Bounds from concavity in the Hubbard model on the chain of edge-sharing hexagons at n = 1

Spin-½ electrons move on an infinite one-dimensional lattice with sites A, B, C and D in each cell. Each cell's bonds, with the far end's cell offset in brackets, are of two types:
  α (legs): A–B, C–D, B–A(1), D–C(1)
  β (rungs): A–C
Coordination numbers are 3 for A and C, and 2 for B and D.

  H = −Σ_bonds t T_ij + Σ_sites (U/2) q_i²,

with T_ij = Σ_σ (c†_iσ c_jσ + h.c.) and q_i = n_i − 1. Here t = 1 and U = 4. There is n = 1 electron per site, and e is the ground-state energy per site. What do energy bounds at other values of U prove about w = ⟨∂H/∂U⟩ per site, in any ground state at U = 4?

Bounds on e and w are rounded outwards (lower ones down, upper ones up), and a tiny safety margin can shift even round values. Gaps come from the printed numbers.

Here w = 0.25⟨q_i² on A and C⟩ + 0.25⟨q_i² on B and D⟩, averaged over equivalent terms. The ground state at U = 4 is a trial state at any other U, so e(U) ≤ e(4) + (U − 4)w. A lower bound at a larger U therefore limits w from below, and one at a smaller U from above.

Lower bounds come from Anderson's argument. In a symmetry-averaged state equivalent terms have equal means, so one cell of H has the same mean as any cluster operator h with the same total coefficient for each type of term. That mean is at least the lowest level of h over all particle numbers. The equivalent sites are A ~ C and B ~ D. The coefficients are optimized on the sites B0 A1 B1 C1, and then on A0 B0 C0 D0 A1 B1 C1 D1, there with T_ij and S_i·S_j allowed on further pairs (S_i the spin at i), in 7 s a point. Sites are named by position, so B1 is site B of cell 1. Upper bounds are from matrix-product states of bond dimension up to 56. The gap between the two is given relative to the energy that the upper bound gains over uncorrelated sites, filled at random so as to minimize just the on-site terms. These have energy 0.

At U = 4, with sites numbered from 1 as listed, the coefficients on four sites round to
  h = −4(T_12 + T_23)/2 − T_24 + 4.09 q_2² − 0.09 q_4² + 4(q_1² + q_3²)/2.
With 0, 1, 2, … electrons the lowest levels are about 8.00, 1.83, −2.08, −3.368, −3.367, −3.368, −2.08, 1.83, 8.00. The proved minimum gives e ≥ −3.3679/4 ≥ −0.842.

At U = 8, the coefficients on four sites round to
  h = −4(T_12 + T_23)/2 − T_24 + 8.07 q_2² − 0.07 q_4² + 8(q_1² + q_3²)/2.
The levels are about 16.00, 6.40, 1.02, −2.059, −2.061, −2.059, 1.02, 6.40, 16.00. The proved minimum gives e ≥ −2.0612/4 ≥ −0.516.

The table's other lower bounds, including all those on 8 sites, come from separate certificates that are not shown. Unless stated otherwise, what follows uses the better lower bound in each row.
U | lower bound, 4 sites | lower bound, 8 sites | upper bound | gap
0 | −1.501 | −1.501 | – | –
1 | −1.298 | −1.266 | – | –
2 | −1.121 | −1.063 | −0.966 | 10%
3 | −0.970 | −0.891 | – | –
4 | −0.842 | −0.750 | −0.668 | 12%
6 | −0.648 | −0.547 | – | –
8 | −0.516 | −0.420 | −0.378 | 11%
12 | −0.358 | −0.282 | – | –
16 | −0.272 | −0.211 | – | –

The chords from U = 4 are:
  to 0: w ≤ (−0.668 + 1.501)/4 ≤ 0.209
  to 1: w ≤ (−0.668 + 1.266)/3 ≤ 0.200
  to 2: w ≤ (−0.668 + 1.063)/2 ≤ 0.198
  to 3: w ≤ (−0.668 + 0.891) ≤ 0.223
  to 6: w ≥ (−0.547 + 0.668)/2 ≥ 0.060
  to 8: w ≥ (−0.420 + 0.668)/4 ≥ 0.062
  to 12: w ≥ (−0.282 + 0.668)/8 ≥ 0.048
  to 16: w ≥ (−0.211 + 0.668)/12 ≥ 0.038
So 0.062 ≤ w ≤ 0.198, from U = 8 and 2. The trial state has 0.117 (uncertified). With four sites the range is 0.038 to 0.209. The short chord to 6 is not the best, and over so small a step the gap 0.082 amounts to 0.041 in w.

At U = 2 the best chords go to 4 and 0: w ≥ (−0.750 + 0.966)/2 ≥ 0.108 and w ≤ (−0.966 + 1.501)/2 ≤ 0.268, against 0.183 in the trial state.
At U = 8 the best chords go to 12 and 6: w ≥ (−0.282 + 0.378)/4 ≥ 0.024 and w ≤ (−0.378 + 0.547)/2 ≤ 0.085, against 0.043 in the trial state.
Thus w falls by at least 0.023 from U = 2 to 8. Concavity also fills in the table: e(5) is at least the average of −0.750 and −0.547, so at least −0.649, and at most −0.668 + 1 × (0.198) ≤ −0.470.